Boundary terms in a cluster bound for the Kondo lattice model on the checkerboard lattice at n = 3/4

Spin-½ electrons move on an infinite two-dimensional lattice with sites A and B in each cell. Each site i also has a localized spin ½, labelled i′. Each cell's bonds, with the far end's cell offset in brackets, are of two types:
  α (sides): A–B, A–B(1,0), B–A(0,1), A–B(1,−1), with t = 1
  β (diagonals): A–A(1,0), B–B(0,1), with t = 0.5
Each site has six bonds.

  H = −Σ_bonds t T_ij + Σ_sites J_K S_i·S_i′,

with T_ij = Σ_σ (c†_iσ c_jσ + h.c.), n_i = n_i↑ + n_i↓ and S_i the spin at i. Here J_K = 1. There are n = 3/4 electrons per site, or 3/2 per cell, and e is the ground-state energy per site.

Take the cluster A01 B01 B10 B11, with sites numbered 1 to 4 in that order. Sites are named by position, so B10 is site B of cell (1,0). Which equalities between the means of equivalent operators raise its lower bound on e most, starting from equal weights?

Bounds are rounded outwards (lower ones down, upper ones up). Gaps and percentages come from the printed numbers.

Averaging a ground state over the lattice's symmetries keeps its energy and gives equivalent terms equal means. All sites are equivalent. So if a cluster operator h has the same total coefficient, for each type of term, as one cell of H − μ Σ n_i, then 2e − 1.5μ = ⟨h⟩, which is at least the lowest level λ of h over all sectors of particle number and Sᶻ. Each bound has its own best μ, and a cluster's means refer to a mixture of the lowest states of h with the right density. The cluster has the bonds α 12 13 14, β 34. Equal weights give
  h = −(4/3)(T_12 + T_13 + T_14) − T_34 + 0.5(S_1·S_1′ + S_2·S_2′ + S_3·S_3′ + S_4·S_4′) − μ[0.5(n_1 + n_2 + n_3 + n_4)],
and e ≥ −3.0273 at μ ≈ −0.19. The largest sector has 346 states. Some of the means that should agree are (uncertified)
  S_1·S_1′ −0.032, S_2·S_2′ −0.530, S_3·S_3′ −0.051, S_4·S_4′ −0.051;
  T_12 1.034, T_13 1.155, T_14 1.155;
  n_1 0.838, n_2 0.891, n_3 0.636, n_4 0.636.

Upper bounds come from trial states. Uncorrelated sites, filled at random so as to minimize just the on-site terms, have energy −0.5625. A Fermi sea among frozen local spins (a net spin of 0.09 per site) gives e ≤ −1.8054. Separate strips holding 2/3 of the bonds, in matrix-product states of bond dimension 50, give e ≤ −1.5194. A gap is the distance from a lower bound to −1.8054, relative to the energy −0.5625 + 1.8054 = 1.2429 gained over the uncorrelated sites.

If operators F and G are equivalent in the lattice, a multiple of F − G may be added to h, and the best one forces ⟨F⟩ = ⟨G⟩. We write X_ij = Σ_σ (c†_iσ c_jσ + h.c.) n_i,−σ and S_ij = ½ c†_i σ c_j + h.c. (σ being the Pauli matrices). For the five types of operator whose means disagree most, among simple ones on up to three orbitals, imposing just the most violated relation gives
  S_1·S_1′ − S_2·S_2′, with mean 0.498: e ≥ −2.9417;
  n_2 T_13 − n_3 T_12, with mean 0.432: e ≥ −2.9942;
  n_2 T_14 − n_4 T_12, with mean 0.432: e ≥ −2.9942;
  S_1′·S_2′ − S_1′·S_3′, with mean 0.374: e ≥ −3.0272;
  n_4 S_1·S_1′ − n_1 S_2·S_2′, with mean 0.374: e ≥ −2.9544.
Each step below makes such trials and keeps the best, reoptimizing all coefficients. An arrow is a translation, and ~ another symmetry.
step | F | G | their sites | ⟨F⟩, ⟨G⟩ before | both after | lower bound | its rise as a share of the starting gap
1 | S_1·S_1′ | S_2·S_2′ | A01 ~ B01 | −0.032, −0.530 | −0.059 | −2.9417 | 7.0%
2 | n_1 | n_3 | A01 ~ B10 | 0.880, 0.645 | 0.793 | −2.9234 | 1.5%
3 | n_2 T_14 | n_4 T_12 | B01 A01 B11 ~ B11 A01 B01 | 0.871, 0.618 | 0.758 | −2.9102 | 1.1%
4 | T_12 | T_14 | A01 B01 ~ A01 B11 | 1.203, 0.941 | 1.058 | −2.8918 | 1.5%
5 | S_1′·S_13 | S_1′·S_12 | A01 B10 ~ A01 B01 | 0.166, −0.378 | −0.022 | −2.8842 | 0.6%
6 | S_3′·S_23 | S_2′·S_23 | B10 B01 ~ B01 B10 | 0.239, 0.025 | 0.067 | −2.8811 | 0.3%
7 | X_21 | X_41 | B01 A01 ~ B11 A01 | 0.534, 0.353 | 0.386 | −2.8759 | 0.4%
8 | S_2′·S_4 | S_2·S_4′ | B01 B11 ~ B01 B11 | −0.004, −0.245 | −0.013 | −2.8693 | 0.5%
9 | n_2 S_1′·S_2′ | n_1 S_1′·S_4′ | B01 A01 ~ A01 B11 | 0.139, −0.137 | −0.050 | −2.8690 | 0.02%

At step 2 the largest mismatch, 0.276 between S_2′·S_4 and S_2·S_4′, would have gained 0.0061, against 0.0183 for the one kept. Steps 3, 5, 6, 7, 8 and 9 bring in operators that h did not contain. Rounded to three decimals, the final certificate, at μ = −0.286, adds to h
  0.599(S_1·S_1′ − S_2·S_2′) + 0.401(n_1 − n_3) + 0.265(n_2 T_14 − n_4 T_12) + 0.175(T_12 − T_14) + 0.146(S_1′·S_13 − S_1′·S_12) + 0.098(S_3′·S_23 − S_2′·S_23) + 0.154(X_21 − X_41) + 0.076(S_2′·S_4 − S_2·S_4′) + 0.003(n_2 S_1′·S_2′ − n_1 S_1′·S_4′).
With 0, 1, 2, … electrons the lowest levels are about 0.00, −2.99, −5.309, −5.309, −5.309, −4.85, −3.89, −1.86, 1.14. The proved minimum gives e ≥ [−5.3092 − 0.286 × 1.5]/2 = −2.8691. A separate certificate, not shown, has less rounded coefficients, and its own minimum over all particle numbers gives −2.8690.

Optimizing the weights of H's terms imposes 8 relations and gives −2.9011. Whole families (on any orbitals, primed or not), with d_i = n_i↑ n_i↓, P_ij = c†_i↑ c†_i↓ c_j↓ c_j↑ + h.c., Y_ij = Σ_σ (c†_iσ c_jσ + h.c.)(n_i,−σ − n_j,−σ)² and R_kij = c†_k↑ c†_k↓ (c_i↓ c_j↑ + c_j↓ c_i↑) + h.c., add to that:
family | more relations | lower bound | share of that gap closed
+ S_k·S_ij | 14 | −2.8576 | 4.0%
+ n_k S_i·S_j | 39 | −2.8578 | 4.0%
+ d_k S_i·S_j | 39 | −2.8615 | 3.6%
+ S_i·S_j | 12 | −2.8668 | 3.1%
+ X_ij | 8 | −2.8837 | 1.6%
+ Y_ij | 2 | −2.8843 | 1.5%
+ n_k T_ij | 3 | −2.8864 | 1.3%
+ n_i d_j | 8 | −2.8896 | 1.0%
+ d_i | 3 | −2.8899 | 1.0%
+ R_kij | 3 | −2.8900 | 1.0%
+ d_k T_ij | 3 | −2.8912 | 0.9%
+ n_i n_j | 2 | −2.8939 | 0.7%
+ P_ij | 2 | −2.8959 | 0.5%
+ the families on up to two orbitals together | 39 | −2.8661 | 3.2%
+ the families on up to three orbitals together | 140 | −2.8554 | 4.2%
The first eight families' largest mismatches at the optimized weights are S_1′·S_14 0.125 against S_1′·S_12 −0.353; n_2 S_1′·S_4 −0.038 against n_4 S_1′·S_2 −0.294; d_2 S_1′·S_3 −0.009 against d_3 S_1′·S_2 −0.052; S_1·S_4′ −0.008 against S_1′·S_2 −0.401; X_13 0.408 against X_21 0.228; Y_14 0.629 against Y_12 0.482; n_2 T_13 0.864 against n_3 T_12 0.759; n_2 d_3 0.082 against n_3 d_2 0.016.
The family d_i d_j, with two relations, gains next to nothing alone and has no row. The last row took 20 s from a warm start, and the nine chosen relations reach 92% of its gain over their starting point.

The gap 1.0500 of the best bound splits among the terms of H by the difference of their uncertified means:
term | coefficient per site | mean in the bound | in the best trial state | part of the gap
S_i·S_i′ | 1 | −0.0558 | −0.0254 | 0.0304
T_ij on α bonds | −2 | 1.0313 | 0.7312 | 0.6002
T_ij on β bonds | −0.5 | 1.4741 | 0.6354 | 0.4194

Result: −2.8554 ≤ e ≤ −1.8054, a gap of 84%. The lower bound comes from adding the families on up to three orbitals together, by a separate certificate that is not shown.